5 to 42 fermions held together by a power-law potential in two dimensions

N identical fermions move in the two-dimensional continuum at zero total momentum, with H = Σpᵢ²/2m + Σv(rᵢⱼ) over all pairs and v(r) = r⁶. Units are ħ = m = 1. They have two spin states. Bound the bottom E of the spectrum when these hold 3 + 2, 8 + 8 or 21 + 21 particles.

Bounds are rounded outwards (lower ones down, upper ones up), with each boson energy in the summary rounded up. Gaps come from the printed numbers.

Pairs. At zero total momentum H is the sum over pairs of ap² + v with a = 2/N (Hall–Post), so an even pair is above that operator's lowest even level, and an odd pair above its lowest odd one. Even pairs outnumber odd ones by at most Σ(column − row) over the Young diagram whose columns are the spin populations.
Stars. H is also half the sum, over each choice of a central particle, of the others moving independently around it in ap² + v with a = 1/(N − 1) (Lévy-Leblond). They must fill its levels by Pauli's rule. Let Fₙ be the sum of the lowest n states; labels such as 1p count the levels within a partial wave. A spin state with n particles then contributes [(N − n)Fₙ + nFₙ₋₁]/2.
Upper bounds come from determinants of oscillator orbitals, the lowest being exp(−r²/2s), filled in the order x, y, xx, xy, …. With Q quanta, their internal kinetic energy is (Q + (N − 1))/2s, and their potential energy is a sum of Talmi integrals Iₖ, the means of v in the densities r²ᵏ exp(−r²/2s). As v is convex in r², any tangent α + λr² lies below it, and that solvable problem bounds E from the same side (envelope theory).

N = 3 + 2. At a = 2/5 the even and odd levels are at least 1.312 and 3.167. The diagram gives −2, so at least 6 of the 10 pairs are odd, and E ≥ 4 × 1.312 + 6 × 3.167 ≥ 24.25. At a = 1/4 the lowest states are at or above 0.922 (1s) and 2.226 (1p ×2), so E ≥ F₃ + 3 F₂ + F₁ = 1 × 5.374 + 3 × 3.148 + 1 × 0.922 ≥ 15.74. The determinant has Q = 3 and ⟨H⟩ = 3.5/s + (7/2)I₀ + (11/2)I₁ + I₂. At s = 0.162, I₀, I₁, … ≈ 0.2041, 0.8163, 2.041, so ⟨H⟩ ≈ 21.605 + 7.245 and E ≤ 28.85. The tangent at r = 0.894 has α ≈ −1.021 and λ ≈ 1.916, so E ≥ 10α + 7√(10λ) ≥ 20.43.

N = 8 + 8. At a = 1/8 the even and odd levels are at least 0.548 and 1.324. The diagram gives −48, so at least 84 of the 120 pairs are odd, and E ≥ 36 × 0.548 + 84 × 1.324 ≥ 130.9. At a = 1/15 the lowest states are at or above 0.342 (1s), 0.826 (1p ×2), 1.419 (1d ×2), 1.567 (2s) and 2.105 (1f ×2), so E ≥ 8 F₈ + 8 F₇ = 8 × 10.609 + 8 × 8.504 ≥ 152.9. The determinant has Q = 28 and ⟨H⟩ ≈ 21.5/s + 92640 s³. At s = 0.0938, ⟨H⟩ ≈ 229.2 + 76.5 and E ≤ 305.7. The tangent at r = 0.874 has α ≈ −0.8915 and λ ≈ 1.751, so E ≥ 120α + 43√(32λ) ≥ 214.8.

N = 21 + 21. At a = 1/21 the even and odd levels are at least 0.2659 and 0.6420. The diagram gives −399, so at least 630 of the 861 pairs are odd, and E ≥ 231 × 0.2659 + 630 × 0.6420 ≥ 465.8. At a = 1/41 the lowest states are at or above 0.1610 (1s), 0.3887 (1p ×2), 0.6679 (1d ×2), 0.7373 (2s), 0.9906 (1f ×2), 1.1135 (2p ×2), 1.3517 (1g ×2), 1.5192 (2d ×2), 1.5715 (3s), 1.7475 (1h ×2), 1.9537 (2f ×2) and 2.0506 (3p ×2), so E ≥ 21 F₂₁ + 21 F₂₀ = 21 × 26.0366 + 21 × 23.9860 ≥ 1050.4. The determinant has Q = 140 and ⟨H⟩ ≈ 90.5/s + (2.364×10⁶) s³. At s = 0.0598, ⟨H⟩ ≈ 1513.4 + 505.5 and E ≤ 2018.9. The tangent at r = 0.863 has α ≈ −0.8262 and λ ≈ 1.664, so E ≥ 861α + 181√(84λ) ≥ 1428.5.

Summary. The first bound puts every pair in the even level. The gap is between the best lower bound and the upper one, relative to the trial state's kinetic energy.
N | no Pauli rule | parity | stars | envelope | upper bound | gap
3 + 2 | 13.12 | 24.25 | 15.74 | 20.43 | 28.85 | 21% (parity)
8 + 8 | 65.7 | 130.9 | 152.9 | 214.8 | 305.7 | 40% (envelope)
21 + 21 | 228.9 | 465.8 | 1050.4 | 1428.5 | 2018.9 | 39% (envelope)
Subtracting the energy of a Gaussian state of as many bosons proves that antisymmetry costs at least 24.25 − 13.82 = 10.43 for N = 5, 214.8 − 69.3 = 145.5 for N = 16 and 1428.5 − 241.1 = 1187.4 for N = 42.